Sums of squares for the gap of a 6-state chain with a matrix-product ground state

On an infinite chain with the states |0⟩, |1⟩, |2⟩, |3⟩, |4⟩, |5⟩, Ω has amplitudes ⋯A(s₁)A(s₂)⋯, where
A(0) = [[0,0,0], [1,0,0], [0,2,0]]
A(1) = [[0,0,0], [1,0,0], [0,−1,0]]
A(2) = [[2,0,0], [0,0,0], [0,0,1]]
A(3) = [[1,0,0], [0,−1,0], [0,0,−1]]
A(4) = [[0,0,1], [0,0,0], [0,0,0]]
A(5) = [[0,1,0], [0,0,2], [0,0,0]]
In H = Σhᵢ, each h projects 2 adjacent sites on the kernel of their density matrix in Ω. Bound the bulk gap Δ.

All bounds are rounded outwards (lower ones down, upper ones up). The percentage width comes from the printed bounds, as does the percentage after “at least”, which is rounded down.

The entries of A(s₁)A(s₂) give the 2-site states that occur in Ω:
(1,1): 4|22⟩ + 2|23⟩ + 2|32⟩ + |33⟩ + |50⟩ + |51⟩
(1,2): 2|25⟩ + |35⟩ + 2|40⟩ − |41⟩ − |53⟩
(1,3): 2|24⟩ + |34⟩ + |42⟩ − |43⟩ + 2|55⟩
(2,1): 2|02⟩ + |03⟩ + 2|12⟩ + |13⟩ − |30⟩ − |31⟩
(2,2): |05⟩ + |15⟩ + |33⟩ + 4|50⟩ − 2|51⟩
(2,3): |04⟩ + |14⟩ − 2|35⟩ + 2|52⟩ − 2|53⟩
(3,1): 2|00⟩ + 2|01⟩ − |10⟩ − |11⟩
(3,2): −2|03⟩ + |13⟩ + 2|20⟩ − |21⟩ − 2|30⟩ + |31⟩
(3,3): 4|05⟩ − 2|15⟩ + |22⟩ − |23⟩ − |32⟩ + |33⟩
They span 9 of 36 dimensions. Products of length 2 span all 3×3 matrices and 3 sites have exactly 9 zero-energy states. So on any longer stretch those differ only by their end indices, and Ω is the infinite chain's only one. The range of h, split into the parts P that it does not mix, is the orthogonal complement, spanned by these vectors:
P₁: |44⟩
P₂: |45⟩
P₃: |54⟩
P₄: |00⟩ − |01⟩; |10⟩ − |11⟩; |00⟩ + |10⟩ + |11⟩
P₅: |02⟩ − |12⟩; |02⟩ − |03⟩ + |30⟩; |02⟩ − |13⟩ + |31⟩; |13⟩ − |21⟩ + |30⟩; |03⟩ − |13⟩ + |20⟩ − |21⟩; |13⟩ + |20⟩ + |21⟩ + |30⟩
P₆: |04⟩ − |14⟩; |25⟩ − |40⟩; |04⟩ + |14⟩ − |52⟩; |25⟩ − |35⟩ + |53⟩; |35⟩ + |41⟩ + |52⟩; |41⟩ − |52⟩ − |53⟩
P₇: |23⟩ − |32⟩; |15⟩ − |23⟩ + |33⟩ + |51⟩; |05⟩ − 2|22⟩ + |23⟩ + 2|32⟩ + |33⟩ + |51⟩; 2|05⟩ + 3|15⟩ + |23⟩ − |33⟩ − |50⟩; |15⟩ + |22⟩ + |33⟩ − 2|50⟩ − 3|51⟩
P₈: |24⟩ − |55⟩; |34⟩ − |42⟩; |34⟩ + |43⟩; |24⟩ − |42⟩ + |43⟩

The transfer map E(X) = ΣA(s)XA(s)ᵀ is [[5,1,1], [2,1,4], [0,5,2]] on X₁₁,X₂₂,X₃₃, [[−1,2], [1,1]] on X₁₂,X₂₃ (likewise transposed) and 1 on X₁₃ (likewise transposed). From (x + 3)(x − 1)²(x − 4)(x − 7)(x² − 3)² = 0 its top eigenvalue is λ = 7, with left eigenvector L = diag(1, 1, 1) and right R = diag(1, 1, 1). The next in modulus is 4, so the correlation length is 1.79.

One site has density matrix [[5,−1,0,0,0,0], [−1,2,0,0,0,0], [0,0,5,1,0,0], [0,0,1,3,0,0], [0,0,0,0,1,0], [0,0,0,0,0,5]]/21. A single mode Σₓe^(ikx)(Oₓ − ⟨O⟩)Ω is orthogonal to Ω, so Δ is at most its energy f/S, where f and S are the Fourier sums over all x of ⟨O₀†HOₓ⟩ and of the connected Cₓ = ⟨O₀†Oₓ⟩. The 9 best distinct bounds from the |s⟩⟨t|, with k the best multiple of π/2 or π/3 for each O:
O | ⟨O⟩ | C₀, C₁, C₂ | f | k | S | Δ ≤
|0⟩⟨0| | 5/21 | 80/441, −13/441, 44/3087 | 0.1846 − 0.03111 cos k | π | 466/1617 | 0.749
|0⟩⟨1| | −1/21 | 41/441, −1/63, 32/3087 | 0.0836 − 0.00587 cos k | π | 23/147 | 0.572
|0⟩⟨3| | 0 | 1/7, 1/49, 1/147 | 0.1706 + 0.02763 cos k | 0 | 97/483 | 0.988
|2⟩⟨2| | 5/21 | 80/441, 26/441, 83/3087 | 0.190 + 0.0162 cos k | 0 | 0.434 | 0.476
|2⟩⟨3| | 1/21 | 62/441, 2/63, 53/3087 | 0.1790 + 0.01210 cos k | 0 | 0.2856 | 0.670
|2⟩⟨4| | 0 | 1/21, 2/147, 2/1029 | 0.04697 + 0.01612 cos k | 0 | 5/63 | 0.795
|5⟩⟨3| | 0 | 1/7, 1/49, 1/343 | 0.1624 + 0.02767 cos k | 0 | 31/161 | 0.988
|5⟩⟨4| | 0 | 1/21, 0, 2/1029 | 0.0373 + (6/3773) cos k | π | 25/483 | 0.690
|5⟩⟨5| | 5/21 | 80/441, −13/441, 83/3087 | 38287/247646 − (43627/2918685) cos k | π | 31/98 | 0.537
Optimizing a plane wave of one tensor B that replaces the A's on 1, 2 sites (45, 270 parameters, 0.2 s) gives Δ ≤ 0.0959, 0.0894 at k = 0.

Lower bounds. Let εₘ be the least nonzero level of m consecutive terms with open ends. Terms more than 1 apart commute, so their products are ≥ 0, and ‖h‖ ≤ 1. Squaring the block and adding its translates, as Knabe did, then gives Δ ≥ (mεₘ − 1)/(m − 1), which no length below makes positive. More flexibly, a semidefinite program makes Σᵢⱼhᵢhⱼ/(m − |i − j|) − γΣhᵢ/m + Y⊗1 − 1⊗Y ≥ 0 on the block, where Y acts on the excited states of m − 1 terms, within each class of strings that they connect. Over all translates Y cancels and only distant products are missing, so H² ≥ γH and Δ ≥ γ.
m | largest matrix | εₘ ≥ | unknowns in Y | γ | seconds
2 | 44 | 0.0878 | 76 | fails (≈ −0.15) | 0.1
3 | 232 | 0.1029 | 3254 | 0.0780 | 16

What mattered at m = 3. Each version of that inequality is limited by a worst block state (uncertified), whose products at distance 0, 1, … add up to about the best γ, in units of its energy. With Y = 0 it has 35, 52, 13% of its energy on successive terms, whereas Y forces equal shares.
version | % of its energy in the leading parts of h | products by distance | γ
Y = 0 | P₇: 65, P₆: 20, P₅: 14, P₄: 1 | 1.000, −1.361, 0.059 | none
no products beyond distance 1 | P₇: 39, P₆: 25, P₅: 21, P₈: 9, the rest: 6 | 1.000, −1.027 | none
full | P₆: 37, P₇: 27, P₈: 27, P₅: 9, the rest: <1 | 1.0000, −0.9548, 0.0329 | 0.0780
The best trial state puts ≈0, <1, ≈0, <1, 10, 38, 27, 25% of its energy in P₁, P₂, P₃, P₄, P₅, P₆, P₇, P₈.

So 0.0780 ≤ Δ ≤ 0.0894, a width of 13% of the upper bound. The level ε₃ exceeds Δ by at least 15%. A ring of 5 sites has gap 0.0889 (uncertified).